Shifting the density of three strictly correlated atoms on 9 sites of a face-centred cubic lattice

A finite lattice model has three atoms, at most one per site. With coordinates in units of 1/√2, the sites are A (1,2,0), B (1,1,1), C (1,3,1), D (1,0,2), E (0,1,2), F (2,1,2), G (1,2,2), H (0,3,2), J (1,1,3). The soft-core pair energy 100/(1 + r⁶/8) is rounded to w = 89, 50, 23, 11, 6 at squared distances r² = 1, 2, 3, 4, 5. For 0 ≤ x ≤ 0.5 the mean occupations are ρ = A 0.5 − x, B 0.3, C 0.4, D 0.3, E 0.5, F x, G 0.2 + x, H 0.6 − x, J 0.2. A plan is a mixture of configurations (lists of occupied sites) with these means, and V(x) is the least mean repulsion of any plan.

The pair energies are
   B  C  D  E  F  G  H  J
A 89 89 11 23 23 50 23  6
B    50 89 89 89 89 23 50
C        6 23 23 89 89 11
D          89 89 50  6 89
E             50 89 50 89
F                89 11 89
G                   89 89
H                      23

Lower bounds. For a potential u on the sites, let c be the least of repulsion minus summed u over the 84 configurations. Averaging over a plan gives V(x) ≥ c + Σ u_i ρ_i(x), a line of slope u_F + u_G − u_A − u_H. Each u below is optimal at the stated x, and a configuration that attains c is in brackets.
1. At x = 0, u = (15, 66, 54, 22, 78, 0, 105, 39, 27) has c = 40 − 76 = −36 (ADH) and Σuρ = 144.3 + 51x, so V ≥ 108.3 + 51x.
2. At x = 0.5, u = (0, 117, 34, 61, 100, 78, 166, 34, 61) has c = 111 − 227 = −116 (ADG) and Σuρ = 182.8 + 210x, so V ≥ 66.8 + 210x.
3. Lines 1 and 2 cross at x ≈ 0.26, where u = (0, 105, 34, 49, 100, 39, 139, 34, 34) has c = 111 − 188 = −77 (ADG) and Σuρ = 164.8 + 144x, so V ≥ 87.8 + 144x.
4. Lines 1 and 3 cross at x ≈ 0.22, where u = (0, 71, 34, 15, 66, 5, 105, 34, 0) has c = 111 − 120 = −9 (ADG) and Σuρ = 113.8 + 76x, so V ≥ 104.8 + 76x.
5. Lines 2 and 3 cross at x ≈ 0.32, where u = (0, 105, 34, 49, 100, 66, 166, 34, 61) has c = 111 − 215 = −104 (ADG) and Σuρ = 175.6 + 198x, so V ≥ 71.6 + 198x.
6. Lines 1 and 4 cross at x = 0.14, where u = (0, 66, 39, 10, 66, 0, 105, 39, 0) has c = 40 − 49 = −9 (ADH) and Σuρ = 115.8 + 66x, so V ≥ 106.8 + 66x.

Upper bounds. At both ends, and wherever the highest line changes, a plan attains it:
x = 0: 0.4 AEH + 0.2 CDG + 0.1 ADH + 0.1 BCE + 0.1 BCJ + 0.1 BHJ costs 0.4·96 + 0.2·145 + 0.1·40 + 0.1·162 + 0.1·111 + 0.1·96 = 108.3.
Lines 1 and 6, x = 1.5/15 = 0.1: 0.2 AEH + 0.2 BHJ + 0.2 CDG + 0.1 ADH + 0.1 AEG + 0.1 BCE + 0.1 CEF costs 0.2·96 + 0.2·96 + 0.2·145 + 0.1·40 + 0.1·162 + 0.1·162 + 0.1·96 = 113.4.
Lines 6 and 4, x = 2/10 = 0.2: 0.2 AEG + 0.2 BHJ + 0.2 CDG + 0.2 CEF + 0.1 ADH + 0.1 BEH costs 0.2·162 + 0.2·96 + 0.2·145 + 0.2·96 + 0.1·40 + 0.1·162 = 120.
Lines 4 and 3, x = 17/68 = 0.25: 0.25 CEF + 0.2 BHJ + 0.15 AEG + 0.15 CDG + 0.1 ADG + 0.1 BEH + 0.05 DGH costs 0.25·96 + 0.2·96 + 0.15·162 + 0.15·145 + 0.1·111 + 0.1·162 + 0.05·145 = 123.8.
Lines 3 and 5, x = 16.2/54 = 0.3: 0.3 CEF + 0.2 BHJ + 0.1 ADG + 0.1 AEG + 0.1 BEG + 0.1 CDG + 0.1 DGH costs 0.3·96 + 0.2·96 + 0.1·111 + 0.1·162 + 0.1·267 + 0.1·145 + 0.1·145 = 131.
Lines 5 and 2, x = 4.8/12 = 0.4: 0.2 BHJ + 0.2 CDG + 0.2 CEF + 0.2 EFG + 0.1 ADG + 0.1 BEG costs 0.2·96 + 0.2·145 + 0.2·96 + 0.2·228 + 0.1·111 + 0.1·267 = 150.8.
x = 0.5: 0.3 EFG + 0.2 CDG + 0.2 CEF + 0.1 BDG + 0.1 BGJ + 0.1 BHJ costs 0.3·228 + 0.2·145 + 0.2·96 + 0.1·228 + 0.1·228 + 0.1·96 = 171.8.
Mixing neighbouring plans attains it in between, so V is exact throughout. Its greatest sag below its end-to-end chord is 16.25, and relative to that the largest gap was 23% with 2 lines, 12% with 3, 6.0% with 4 and 3.7% with 5.

At a kink two potentials are optimal, so their difference stops a combination of counts n from fluctuating:
x | slope | in every optimal plan
0.1 | 51 → 66 | 9n(J) + 5n(AC) + 4n(DE) = 9, and also n(ACJ) = 1
0.2 | 66 → 76 | n(BDF) − n(CH) = 0
0.25 | 76 → 144 | n(ACH) = 1
0.3 | 144 → 198 | n(FGJ) = 1
0.4 | 198 → 210 | n(BDF) = 1
For any bias b between 76 and 144, V(x) − bx is least at x = 0.25.